The lowest D level of four bosons on a centre of charge 7, from its neighbours in Z

Four identical spinless bosons of unit mass and charge −1 move around a fixed charge Z = 7. In the continuum and in atomic units, H = Σᵢ(pᵢ²/2 − 7/rᵢ) + Σᵢ<ⱼ 1/rᵢⱼ. The sector D has L = 2 and even parity, with multiplets at E₁ ≤ E₂ ≤ …. Separate calculations give lower bounds on E₁ for two other values of the attracting charge Z, and for each a trial state with kinetic energy at most T, ⟨Σ1/rᵢ⟩ at least A and repulsion at most B:
Z | E₁ ≥ | T | A | B
6 | −44.0540 | 44.0519 | 16.4590 | 10.6505
10 | −134.7768 | 134.7755 | 28.9028 | 19.4779
What do these prove about E₁ at Z = 7, with no new integrals?

Bounds are rounded outwards (lower ones down, upper ones up), with square roots rounded up, and E₁/Z² and the level without repulsion down. Gaps come from the printed bounds.

E₁ is a minimum over states, so each row gives an upper bound T − 7A + B. Shrinking all lengths by s makes that s²T − s(7A − B), whose least value is −(7A − B)²/(4T).
From Z = 6: 7A − B = 104.5625, so E₁ ≤ −60.5106 as it stands, and E₁ ≤ −62.0479 at s ≈ 1.1868.
From Z = 10: 7A − B = 182.8417, so E₁ ≤ −48.0662 as it stands, and E₁ ≤ −62.0125 at s ≈ 0.6783.

Without repulsion the sector begins with 1s³3d at −76.2223, so E₁ ≥ −(14/9)Z² ≥ −76.2223. Gaps below are measured from −62.0479, relative to the 14.1744 between these two.

1. In lengths 1/Z, H/Z² has a unit attracting charge and a positive repulsion of strength 1/Z. So E₁/Z² can only rise as Z falls, and E₁ ≥ (7/10)² × (−134.7768) ≥ −66.0407, a gap of 28%.
2. A minimum of linear functions of Z is concave, and lies above its chords. As 7 = (3/4)·6 + (1/4)·10, E₁ ≥ (3/4)(−44.0540) + (1/4)(−134.7768) ≥ −66.7347, a gap of 33%. Even −(14/9)Z² alone would lose (14/9) × 1 × 3 = 4.67 to this chord, against the 4.69 lost here.
3. Likewise E₁/Z² is concave in 1/Z. As 1/7 = (9/14)/6 + (5/14)/10, E₁ ≥ 49[(9/14)(−1.2237223) + (5/14)(−1.3477680)] ≥ −62.1332, a gap of 0.60%.
4. By the dilation above, √(−E₁) is a maximum of the linear functions (ZA − B)/(2√T), so it's convex in Z. Then √(−E₁) ≤ (3/4) × 6.637319 + (1/4) × 11.609342, and E₁ ≥ −62.0996, a gap of 0.36%.
5. Its slope never exceeds the limit √(14/9), so Z = 6 alone gives √(−E₁) ≤ 6.637319 + 1 × 1.247220, and E₁ ≥ −62.1660, a gap of 0.83%.

Thus −62.0996 ≤ E₁ ≤ −62.0479, by step 4. Uncertified, an interpolation of separate variational energies at Z = 4, 6, 10 and 18 gives E₁ ≈ −62.0663, and step 4 with those energies as inputs gives −62.0974. So of the gap of 0.0517, about 0.0184 is in the borrowed trial state, 0.0311 in the chord and 0.0022 in the given lower bounds.